Jaynes–Cummings–Hubbard model on the ABB chain at filling 2

Each site of the infinite ABB chain (the pattern A, B, B repeats) holds any number of photons a, and one two-level atom with lowering operator σ, so that n = a†a + σ†σ counts excitations. An A site (1/3 of all) has 2 AB bonds, and a B site has 1 AB bond and 1 BB bond.
H = −Σ_AB K_ij − 2 Σ_BB K_ij + Σ u_i, with K_ij = a_i†a_j + h.c. and u = −60(a†σ + σ†a), to which B sites add 8n.
Bound e, the lowest energy per site at mean density ⟨n⟩ = 2.

Bounds and percentage ranges are rounded outwards (lower ends down, upper ends up), and the tail's coefficients down. Gaps and other percentages come from the printed numbers.

Anderson's bound writes H as a sum of overlapping cluster Hamiltonians h, each at least its lowest level. A chemical potential handles the density: replacing u by v = u + 19.48n shifts e by 38.96. Each h conserves N = Σ n, so small N can be diagonalized (levels at or near the minimum are rounded down, to certified floors). For the tail of large N, h is bounded by a sum of one-site floors, since ±K_ij ≤ n_i + n_j, and a tangent to the lower polariton, −60√n, gives u ≥ −247/4 − (3600/247)n before the shift on B.
An AB bond, from A to B, has h = −K₁₂ + ½v₁ + (1/3)v₂. For N = 0…7 the lowest levels are 0, −20.292, −31.223, −34.409, −35.4447, −35.444, −34.63, −33.192, and none is below −31.261 from there to N = 11. For whole n the floor is 1.4525n − 30.875 ≥ 1.4n − 30.875 on A and 3.3017n − 247/12 ≥ 1.4n − 247/12 on B, so h ≥ 1.4N − 1235/24, which is at least −34.6584 from N = 12 on.
A BB bond has h = −2K₁₂ + (2/3)(v₁ + v₂). For N = 0…5 the lowest levels are 0, −22.692, −43.608, −44.694, −43.713, −40.872. For whole n the floor is 6.6034n − 247/6 ≥ 6.6n − 247/6 on each end, so h ≥ 6.6N − 247/3, which is at least −42.7334 from N = 6 on.
So e ≥ −38.96 + 2/3 × (−35.4447) + 1/3 × (−44.694) ≥ −77.488.

For the star of bonds around an A site, let h be 0.5u + 9.45n at the centre, plus the mean of 0.2u + 4.04n − 0.6K over its 2 AB neighbours. For N = 0…11 the lowest levels are 0, −20.554, −24.013, −27.236, −30.071, −30.709, −30.8218, −30.652, −30.232, −29.617, −28.845, −27.944. For whole n the floor is 1.5625n − 30.875 ≥ 1.05n − 30.875 on the centre and 1.0625n − 6.175 ≥ 1.05n − 6.175 on each of 2 tips, so h ≥ 1.05N − 43.225, which is at least −30.625 from N = 12 on.
For the star of bonds around a B site, let h be 0.67u + 12.91n at the centre, plus 0.25u + 5.125n − 0.7K for its AB neighbour, plus 0.23u + 4.77n − K for its BB neighbour. For N = 0…9 the lowest levels are 0, −21.966, −31.877, −39.16, −40.688, −41.339, −41.3896, −40.972, −40.168, −39.045, and none is below −37.661 from there to N = 38. For whole n the floor is 6.8048n − 41.3725 ≥ 0.765n − 41.3725 on the centre, 0.78127n − 15.4375 ≥ 0.765n − 15.4375 on one tip and 2.2577n − 14.2025 ≥ 0.765n − 14.2025 on one tip, so h ≥ 0.765N − 71.0125, which is at least −41.1775 from N = 39 on.
The stars add up to H with u replaced by u + 19.7n, so e ≥ −39.4 + 1/3 × (−30.8218) + 2/3 × (−41.3896) ≥ −77.267.

Trial states bound e from above. The best Gutzwiller product of one-site states that was found has probabilities P(0), P(1), … ≈ <0.001, 0.015, 0.311, 0.498, 0.157, 0.018, 0.001, <0.001, … with |⟨a⟩| = 1.35 and |⟨σ⟩| = 0.40 on A, and 0.002, 0.497, 0.432, 0.065, 0.004, <0.001, … with |⟨a⟩| = 0.88 and |⟨σ⟩| = 0.35 on B. From its unrounded amplitudes, on-site energy −74.243 and hopping −2.601 give e ≤ −76.844. Products of clusters of 2 and 1 sites, holding all the BB bonds, give −76.910. Matrix-product states of bond dimension 2, 4, 8 and 12 give −77.016, −77.051, −77.053 and −77.054.

In the table, a cluster's bonds first have equal weights within a class, each with its share of its ends. Then each u, n and bond gets its own weight. The chemical potential is optimized for every entry. Sectors up to the listed N (lower for a row's smaller clusters) are certified one by one, on symmetric states, which hold the lowest level by Perron–Frobenius. An asterisk means that the tail's floor is reached, so a higher N could do better. Gaps from the reweighted bounds to −77.054 are relative to T = 2.74, the size of the hopping energy in the matrix-product state.
clusters | sites | N ≤ | states in the largest sector | e ≥ (equal) | e ≥ (reweighted) | gap | seconds
bonds | 2, 2 | 18 | 72 | −77.488 | −77.408 | 13% | 0.4
stars | 3, 3 | 39 | 6086 | −77.418* | −77.267 | 7.8% | 14
pairs of adjacent bonds of one class + BB bonds | 3, 2 | 19 | 742 | −77.409 | −77.371 | 12% | 0.9
4 consecutive sites | 4, 4 | 24 | 36992 | −79.190* | −77.169* | 4.2% | 27

For the 4 consecutive sites, leaving the weights of n, of u or of the bonds unoptimized gives −77.790, −77.714 or −77.383. With all weights free, also making equivalent sites agree on every P(n) up to n = 5 gives −77.167. Thus −77.167 ≤ e ≤ −77.054, and the Gutzwiller bound is too high by 7.6% to 12% of T.

With the hopping scaled by s, using reweighted pairs of adjacent bonds of one class + BB bonds:
s | e ≥ | Gutzwiller e ≤
1/4 | −75.374 | −75.204
1/2 | −75.993 | −75.662
3/4 | −76.662 | −76.220
5/4 | −78.118 | −77.517
3/2 | −78.899 | −78.228
2 | −80.540 | −79.745
As e is concave in s, the true hopping energy at s = 1 is at least (−80.54 + 77.054)/1 = −3.486 and at most (−77.054 + 75.374)/0.75 = −2.24.